CH₄⁹⁺ as an even chain of five: a lower bound from the local energy, built term by term

An electron moves around these fixed nuclei, with positions (x, y, z) in bohr:
  1: charge 6 at (0, 0, −0.023)
  2: charge 1 at (0, 0, 0.477)
  3: charge 1 at (0, 0, 0.977)
  4: charge 1 at (0, 0, 1.477)
  5: charge 1 at (0, 0, 1.977)
E is the ground-state energy. In atomic units, without the constant repulsion between the nuclei, H = −∇²/2 + V, where V is the sum over the nuclei of −(charge)/(distance from the nucleus). Write Δ for ∇².
A variational calculation with many Gaussians gives E ≈ −22.205 (computed). The task is to prove a lower bound without a basis set.

Terms that are alike share a coefficient, and are written as sums:
  Σ is over all the nuclei
  Σ_A is over nucleus 1
  Σ_B is over nucleus 2
  Σ_C is over nucleus 3
  Σ_D is over nucleus 4
  Σ_F is over nucleus 5
  Σ_K is over the pair (1, 2), 0.50 apart
  Σ_L is over the pair (2, 3), 0.50 apart
  Σ_M is over the pair (3, 4), 0.50 apart
  Σ_N is over the pair (4, 5), 0.50 apart
Inside a sum, a is the electron's distance from the first nucleus and b from the second. So |∇a| = 1 and Δa = 2/a, and c = ∇a·∇b is the cosine of the angle between the directions to the two nuclei. Also r² = x² + y² + z².

The local energy of φ = exp(−S) is
  W = Hφ/φ = V + ΔS/2 − |∇S|²/2.
For any state ψ, integration by parts gives ⟨ψ|H − W|ψ⟩ = ∫|∇ψ − ψ∇φ/φ|²/2 ≥ 0, so E ≥ inf W (Barta's inequality). Here S must be finite inside the region. It may have cusps, but no kink across a surface, which would add a delta function to W. W is concave in the coefficients of S, so optimizing them is a convex problem with one constraint for each configuration, and only a few constraints are active. Adding a multiple of f to S changes W at the rate Δf/2 − ∇S·∇f. It can raise the best bound by at most its coefficient times the sum of these rates, weighted by the active constraints' Lagrange multipliers. Limits are for ε → 0⁺. Where W diverges, the constraint is that its leading coefficient is not negative, and the rates are those of that coefficient. The rates use the printed coefficients. Multipliers and optimized values are only computed. The multipliers add up to 1, apart from those where W diverges, and negligible ones are left out. “Proved” means that W ≥ the bound was verified for all configurations by interval arithmetic on boxes, with 1/r as a coordinate far away, and with each pole bounded through its coefficient. Proved bounds are rounded down, and the gaps and their percentages come from the bounds and E as printed.

Start with S = α Σ_A(a) + β Σ_B(a) + γ Σ_C(a) + δ Σ_D(a) + η Σ_F(a), a product of orbitals on all the nuclei. W's poles at the nuclei must not be negative, so α ≥ 6, β ≥ 1, γ ≥ 1, δ ≥ 1 and η ≥ 1. But far away all the ∇a are parallel, so |∇S|² tends to at least 100, and the best bound is only −50. S needs each cusp only near its own nucleus.

Each new term comes from a scan of simple ones, with additive constants sized from the variational calculation. Every candidate in turn is added, with all the coefficients roughly optimized, and one is picked by how close its bound comes to the computed E, with a penalty for a long formula. The other candidates shown are sampled afterwards, favouring those that gain, but leaving out any that beat it or nearly tie. Pairs of the candidates shown are tried too, though some may be skipped. A pair is kept only if it looks clearly better than those tried that include the term picked and have no tiny coefficient. The search also tries dropping a term that it added earlier, or changing any additive constant in it. These tries are reported only when they are adopted.

Round 1. About 390 candidates are tried for a term ζf, including these:
  f = Σ_N(ln(a + b)), Δf = Σ_N(2/(a(a + b)) + 2/(b(a + b)) − 2(1 + c)/(a + b)²).
  f = ln(30 Σ_A(exp(−3a)) + Σ_B(exp(−3a)) + Σ_C(exp(−3a)) + Σ_D(exp(−3a)) + Σ_F(exp(−3a))).
  f = Σ_L((a − b)²/(a + b)²), Δf = Σ_L(4(a − b)/(a(a + b)²) − 4(a − b)/(b(a + b)²) + 4(1 − c)/(a + b)² − 4(a − b)²/(a(a + b)³) − 4(a − b)²/(b(a + b)³) + 12(1 + c)(a − b)²/(a + b)⁴).
  f = ln(Σ(exp(−5a))), for which, with m for the sum, ∇m = Σ((−5 exp(−5a))∇a), Δm = Σ((25 − 10/a) exp(−5a)) and Δf = Δm/m − |∇m|²/m².
  f = Σ_L((a − b)²), Δf = Σ_L(12 − 4a/b − 4b/a − 4c).
  f = ln(Σ(1/(1 + a)⁴)), for which, with m for the sum, ∇m = Σ((−4/(1 + a)⁵)∇a), Δm = Σ(20/(1 + a)⁶ − 8/(a(1 + a)⁵)) and Δf = Δm/m − |∇m|²/m².
With all the coefficients optimized again:
  f | best ζ | bound
  Σ_N(ln(a + b)) | 2.1 | −48.58
  ln(30 Σ_A(exp(−3a)) + Σ_B(exp(−3a)) + Σ_C(exp(−3a)) + Σ_D(exp(−3a)) + Σ_F(exp(−3a))) | −3.1 | −22.40
  Σ_L((a − b)²/(a + b)²) | −0.35 | −27.80
  ln(Σ(exp(−5a))) | −0.26 | −22.69
  Σ_L((a − b)²) | −1.3 | −31.05
  ln(Σ(1/(1 + a)⁴)) | −0.49 | −23.45
Keep ln(30 Σ_A(exp(−3a)) + Σ_B(exp(−3a)) + Σ_C(exp(−3a)) + Σ_D(exp(−3a)) + Σ_F(exp(−3a))), so that S = α Σ_A(a) + β Σ_B(a) + γ Σ_C(a) + δ Σ_D(a) + η Σ_F(a) + ζ ln(30 Σ_A(exp(−3a)) + Σ_B(exp(−3a)) + Σ_C(exp(−3a)) + Σ_D(exp(−3a)) + Σ_F(exp(−3a))).
With ζ = −3, η = −2, δ = 2.6, γ = −0.46, β = −0.043 and α = −2.89, E ≥ −22.403 is proved, which leaves a gap of 0.20 to the computed E.
At the optimum, the active constraints are:
  (1) (0.258, 0, 0.104), 0.29 from nucleus 1: multiplier 0.627
  (2) (0, 0, −0.11), 0.087 from nucleus 1: multiplier 0.3
  (3) (0, 0, 0.26), 0.22 from nucleus 2: multiplier 0.07
  (4) (0.68, 0, 1.57), 0.69 from nucleus 4: multiplier 0.003

Round 2. About 390 candidates are tried for a term κf, including these:
  f = Σ_K(a/(0.5 + b)), Δf = Σ_K(2/(a(0.5 + b)) − 2a/(b(0.5 + b)²) − 2c/(0.5 + b)² + 2a/(0.5 + b)³).
  f = Σ_N(1/(a + b)), Δf = Σ_N(−2/(a(a + b)²) − 2/(b(a + b)²) + 4(1 + c)/(a + b)³).
  f = z/(0.05 + r²), Δf = 8r²z/(0.05 + r²)³ − 10z/(0.05 + r²)².
  f = Σ_M(a/(a + b)), Δf = Σ_M(2/(a(a + b)) − 2(2 + c)/(a + b)² − 2a/(b(a + b)²) + 4a(1 + c)/(a + b)³).
With all the coefficients optimized again:
  f | rates at (1), (2), (3), (4) | weighted sum | best κ | bound
  Σ_K(a/(0.5 + b)) | −2.7, 4.4, −4.9, 0.17 | −0.72 | −0.26 | −22.281
  Σ_N(1/(a + b)) | −0.26, 0.92, −1.2, 4.3 | 0.042 | 0.80 | −22.381
  z/(0.05 + r²) | −13, 180, −44, 1.6 | 43 | 0.0041 | −22.287
  Σ_M(a/(a + b)) | 0.046, −0.38, 0.84, 0.48 | −0.025 | −1.1 | −22.385
Keep Σ_K(a/(0.5 + b)), so that S = α Σ_A(a) + β Σ_B(a) + γ Σ_C(a) + δ Σ_D(a) + η Σ_F(a) + ζ ln(30 Σ_A(exp(−3a)) + Σ_B(exp(−3a)) + Σ_C(exp(−3a)) + Σ_D(exp(−3a)) + Σ_F(exp(−3a))) + κ Σ_K(a/(0.5 + b)).
With κ = −0.26, ζ = −2.3, η = −1.2, δ = 2.25, γ = −1.09, β = 0.142 and α = −0.562, E ≥ −22.285 is proved, which leaves a gap of 0.080.
At the optimum, the active constraints are:
  (1) (0, 0, −0.14), 0.12 from nucleus 1: multiplier 0.39
  (2) (0.35, 0, 0.23), 0.43 from nuclei 1 and 2: multiplier 0.34
  (3) (0.01, 0, 0.11), 0.13 from nucleus 1: multiplier 0.24
  (4) (1.34, 0, 0.44), 1.3 from nucleus 2: multiplier 0.03

Round 3. About 380 candidates are tried for a term νf, including these:
  f = Σ_L((a − b)⁴), Δf = Σ_L(8(a − b)³/a − 8(a − b)³/b + 24(1 − c)(a − b)²).
  f = Σ_K(a/(0.2 + b)), Δf = Σ_K(2/(a(0.2 + b)) − 2a/(b(0.2 + b)²) − 2c/(0.2 + b)² + 2a/(0.2 + b)³).
  f = Σ_L(ln(0.1 + ab)), Δf = Σ_L(2a/(b(0.1 + ab)) + 2b/(a(0.1 + ab)) + 2c/(0.1 + ab) − a²/(0.1 + ab)² − b²/(0.1 + ab)² − 2abc/(0.1 + ab)²).
  f = z/√(0.05 + r²), Δf = 3r²z/((0.05 + r²)²√(0.05 + r²)) − 5z/((0.05 + r²)√(0.05 + r²)).
With all the coefficients optimized again:
  f | rates at (1), (2), (3), (4) | weighted sum | best ν | bound
  Σ_L((a − b)⁴) | −0.36, 0.70, −0.78, 0.012 | −0.089 | −0.56 | −22.250
  Σ_K(a/(0.2 + b)) | 2.4, −4.6, 3.7, −0.46 | 0.25 | 0.069 | −22.266
  Σ_L(ln(0.1 + ab)) | −11.8, −0.0227, 21.1, −7.06 | 0.24 | 0.030 | −22.278
  z/√(0.05 + r²) | 33, −3.9, −34, 0.060 | 3.4 | 0.016 | −22.247
Keep z/√(0.05 + r²), so that S = α Σ_A(a) + β Σ_B(a) + γ Σ_C(a) + δ Σ_D(a) + η Σ_F(a) + ζ ln(30 Σ_A(exp(−3a)) + Σ_B(exp(−3a)) + Σ_C(exp(−3a)) + Σ_D(exp(−3a)) + Σ_F(exp(−3a))) + κ Σ_K(a/(0.5 + b)) + νz/√(0.05 + r²).
With ν = 0.016, κ = −0.15, ζ = −2, η = −1, δ = 1.72, γ = −0.628, β = 0.093 and α = 0.2116, E ≥ −22.249 is proved, which leaves a gap of 0.044.
At the optimum, the active constraints are:
  (1) (0.09, 0, 0.14), 0.19 from nucleus 1: multiplier 0.27
  (2) (0, 0, −0.27), 0.25 from nucleus 1: multiplier 0.25
  (3) (0.36, 0, 0.09), 0.38 from nucleus 1: multiplier 0.22
  (4) (0.29, 0, 0.23), 0.38 from nuclei 1 and 2: multiplier 0.14
  (5) (0, 0, −0.062), 0.039 from nucleus 1: multiplier 0.1
  (6) (1.15, 0, 0.45), 1.2 from nuclei 1 and 2: multiplier 0.02

Round 4. About 380 candidates are tried for a term τf, including these:
  f = ln(Σ(exp(−12a))), for which, with m for the sum, ∇m = Σ((−12 exp(−12a))∇a), Δm = Σ((144 − 24/a) exp(−12a)) and Δf = Δm/m − |∇m|²/m².
  f = ln(Σ_A(exp(−6a)) + 30 Σ_B(exp(−6a)) + Σ_C(exp(−6a)) + Σ_D(exp(−6a)) + Σ_F(exp(−6a))).
  f = Σ_C(1/(0.1 + a²)), Δf = Σ_C(8a²/(0.1 + a²)³ − 6/(0.1 + a²)²).
  f = ln(0.03 Σ_A(exp(−12a)) + Σ_B(exp(−12a)) + Σ_C(exp(−12a)) + Σ_D(exp(−12a)) + Σ_F(exp(−12a))).
  f = z²/√(0.01 + r²), Δf = −7z²/((0.01 + r²)√(0.01 + r²)) + 3r²z²/((0.01 + r²)²√(0.01 + r²)) + 2/√(0.01 + r²).
One more from the sample is left out, because its weighted sum of rates is unreliable.
With all the coefficients optimized again:
  f | rates at (1), (2), (3), (4), (5), (6) | weighted sum | best τ | bound
  ln(Σ(exp(−12a))) | 20, 27, 46, 41, −230, 63 | 6.3 | 0.0010 | −22.245
  ln(Σ_A(exp(−6a)) + 30 Σ_B(exp(−6a)) + Σ_C(exp(−6a)) + Σ_D(exp(−6a)) + Σ_F(exp(−6a))) | −33, 23, 8.5, −6.1, −31, 30 | −4.6 | −0.0063 | −22.236
  Σ_C(1/(0.1 + a²)) | −10.8, 6.00, 2.14, −3.56, 9.73, 4.28 | −0.39 | −0.016 | −22.243
  ln(0.03 Σ_A(exp(−12a)) + Σ_B(exp(−12a)) + Σ_C(exp(−12a)) + Σ_D(exp(−12a)) + Σ_F(exp(−12a))) | −31, 29, 27, −11, −210, 59 | −17 | −0.00059 | −22.243
  z²/√(0.01 + r²) | −5.7, −9.8, 1.9, −1.5, −4.4, 0.023 | −4.2 | −0.0074 | −22.232
Keep z²/√(0.01 + r²), so that S = α Σ_A(a) + β Σ_B(a) + γ Σ_C(a) + δ Σ_D(a) + η Σ_F(a) + ζ ln(30 Σ_A(exp(−3a)) + Σ_B(exp(−3a)) + Σ_C(exp(−3a)) + Σ_D(exp(−3a)) + Σ_F(exp(−3a))) + κ Σ_K(a/(0.5 + b)) + νz/√(0.05 + r²) + τz²/√(0.01 + r²).
With τ = −0.007, ν = 0.01, κ = −0.22, ζ = −1.793, η = −0.3, δ = 0.685, γ = −0.269, β = 0.047 and α = 0.8971, E ≥ −22.234 is proved, which leaves a gap of 0.029.

In all, S = 0.8971 Σ_A(a) + 0.047 Σ_B(a) − 0.269 Σ_C(a) + 0.685 Σ_D(a) − 0.3 Σ_F(a) − 1.793 ln(30 Σ_A(exp(−3a)) + Σ_B(exp(−3a)) + Σ_C(exp(−3a)) + Σ_D(exp(−3a)) + Σ_F(exp(−3a))) − 0.22 Σ_K(a/(0.5 + b)) + 0.01z/√(0.05 + r²) − 0.007z²/√(0.01 + r²)
gives E ≥ −22.234. The gap is 0.13% of the binding energy, −E.